A particle in a polyomino of 20 squares

· A · B · ·
· C D E F G
· H I J · ·
K L M N · ·
O P Q R S ·
· · · · T ·

A to T are unit squares. Bound the lowest eigenvalue λ of the continuum −∇² in the lettered region, with ψ = 0 on its walls. Which shared edges matter most to the lower bound?

Bounds are rounded outwards (lower ones down, upper ones up). Gaps and losses come from the printed bounds.

Enlarging the region lowers λ, so the enclosing 6×6 box gives λ ≥ π²(1/36 + 1/36) ≥ 0.5483. Rounding it into a disc of the same area 20 also lowers it (Faber–Krahn), so λ ≥ 2.4048²π/20 ≥ 0.9084. Along a wall-to-wall chord of length ℓ, the kinetic energy is at least π²/ℓ² per unit probability. Summed over the axis-parallel chords through a point, 1/ℓ² is 1/25 + 1/25 = 2/25 in C, E, P and R; 1/25 + 1/16 = 41/400 in D, L, N and Q; 1/16 + 1/16 = 1/8 in M; 1/25 + 1/9 = 34/225 in H and J; 1/16 + 1/9 = 25/144 in I; 1/25 + 1/4 = 29/100 in O and S; and no less in A, B, F, G, K and T. So λ ≥ 2π²/25 ≥ 0.7895.

The inscribed 3×4 rectangle CDEHIJLMNPQR gives λ ≤ 25π²/144 ≤ 1.714. A better trial state mixes the normalized ground states of two rectangles, each extended by zero: u₁ on CDEHIJLMNPQR (3×4, level 1.714) and u₂ on KLMNOPQR (4×2, level 3.085). Where they overlap, (∫uᵢuⱼ, ∫∇uᵢ·∇uⱼ) is (0.534, 0.660) for u₁u₂. These are rounded to the safe side, and ψ = 5u₁ + u₂ has ∫ψ² ≥ 31.34 and ∫|∇ψ|² ≤ 52.535, so λ ≤ 1.677.

Hersch's method gives each shared edge its own number p, and adds p∫ψ² over that edge to the energy on one side and −p∫ψ² on the other, which changes nothing in total. Each square then separates into intervals with these Robin coefficients at their ends (∞ at walls), and λ is at least the lowest square's level. The table gives each interval's two coefficients and its ground state, with rounded constants and coordinates measured within the square, and adds up the exact levels, each rounded down.

square | x ends: ground state | y ends: ground state | level ≥
A | (∞, ∞): sin(πx) | (−2.91, ∞): sinh(2.89(1−y)) | 9.869 − 8.365 = 1.504
B | (∞, ∞): sin(πx) | (−2.91, ∞): sinh(2.89(1−y)) | 9.869 − 8.365 = 1.504
C | (∞, −0.43): sin(1.24x) | (−0.76, 2.91): sinh(0.190(1−y) + 0.065) | 1.527 − 0.036 = 1.491
D | (0.43, 0.31): cos(0.833x − 0.48) | (−0.72, ∞): sin(0.891(1−y)) | 0.693 + 0.794 = 1.487
E | (−0.31, 2.89): sin(0.938(1−x) + 0.31) | (−0.45, 2.91): sin(0.787(1−y) + 0.26) | 0.879 + 0.619 = 1.498
F | (−2.89, 2.91): sinh(2.89(1−x) + 2.8) | (∞, ∞): sin(πy) | −8.352 + 9.869 = 1.517
G | (−2.91, ∞): sinh(2.89(1−x)) | (∞, ∞): sin(πy) | −8.365 + 9.869 = 1.504
H | (∞, −0.46): sin(1.21x) | (−0.41, 0.76): sin(0.185(1−y) + 0.24) | 1.455 + 0.034 = 1.489
I | (0.46, 0.6): cos(0.984x − 0.44) | (−0.05, 0.72): cos(0.718y + 0.070) | 0.969 + 0.514 = 1.483
J | (−0.6, ∞): sin(1.05(1−x)) | (−0.01, 0.45): cos(0.615y + 0.016) | 1.108 + 0.378 = 1.486
K | (∞, −1.59): sinh(1.41x) | (0.58, ∞): sin(1.87(1−y)) | −1.993 + 3.501 = 1.508
L | (1.59, −0.31): sin(0.739x + 0.43) | (0.62, 0.41): cos(0.969y − 0.57) | 0.545 + 0.939 = 1.484
M | (0.31, 0.62): cos(0.919x − 0.33) | (0.73, 0.05): cos(0.801y − 0.74) | 0.844 + 0.641 = 1.485
N | (−0.62, ∞): sin(1.03(1−x)) | (0.51, 0.01): cos(0.667y − 0.65) | 1.057 + 0.445 = 1.502
O | (∞, −0.89): sin(0.568x) | (∞, −0.58): sin(1.08y) | 0.322 + 1.159 = 1.481
P | (0.89, −0.19): cos(0.654x − 0.94) | (∞, −0.62): sin(1.03y) | 0.428 + 1.057 = 1.485
Q | (0.19, 0.61): cos(0.846x − 0.22) | (∞, −0.73): sin(0.876y) | 0.715 + 0.767 = 1.482
R | (−0.61, 2.18): sin(0.396(1−x) + 0.18) | (∞, −0.51): sin(1.15y) | 0.157 + 1.333 = 1.490
S | (−2.18, ∞): sinh(2.12(1−x)) | (2.91, ∞): sin(2.44(1−y)) | −4.486 + 5.969 = 1.483
T | (∞, ∞): sin(πx) | (∞, −2.91): sinh(2.89y) | 9.869 − 8.365 = 1.504

Hence λ ≥ 1.481, set by O. Subdividing tightens this. Each row below uses the optimal p on its grid for the lower bound, and Rayleigh–Ritz with piecewise biquadratic functions for the upper one. Graded parts grow as 1:3:5:… from both ends.

parts per side | numbers p | functions | lower | upper | gap/upper | time
1 | 26 | 53 | 1.487 | 1.561 | 4.7% | 20 ms
2 equal | 132 | 265 | 1.514 | 1.553 | 2.5% | 30 ms
4 equal | 584 | 1169 | 1.532 | 1.550 | 1.2% | 80 ms
8 equal | 2448 | 4897 | 1.5404 | 1.5480 | 0.49% | 0.3 s
8 graded | 2448 | 4897 | 1.5434 | 1.5473 | 0.25% | 0.3 s
16 graded | 10016 | 20033 | 1.5460 | 1.5472 | 0.078% | 1.8 s

The certificate's 1.481 closes 90% of the gap between Faber–Krahn's 0.9084 and the upper bound 1.5472.

The undivided squares give 1.487 with optimal p. Here one edge at a time is held at p = 0, a plain Neumann cut, and the others are re-optimized.

edge | size of its best p | λ ≥ | loss
K–L | 1.60 | 1.351 | 0.136
M–Q | 0.73 | 1.386 | 0.101
D–I | 0.72 | 1.394 | 0.093
M–N | 0.62 | 1.397 | 0.090
I–J | 0.60 | 1.403 | 0.084
H–I | 0.46 | 1.428 | 0.059
L–P | 0.62 | 1.435 | 0.052
E–F | 2.90 | 1.439 | 0.048
B–E | 2.91 | 1.442 | 0.045
L–M | 0.31 | 1.453 | 0.034
H–L | 0.41 | 1.456 | 0.031
C–H | 0.77 | 1.461 | 0.026
R–S | 2.18 | 1.465 | 0.022
A–C | 2.91 | 1.465 | 0.022

No other edge costs more than the last row. The largest p, 2.91 at A–C (tied with three others), isn't the most needed: its two squares hold 1.7% of the best trial state, and those of K–L hold 13%.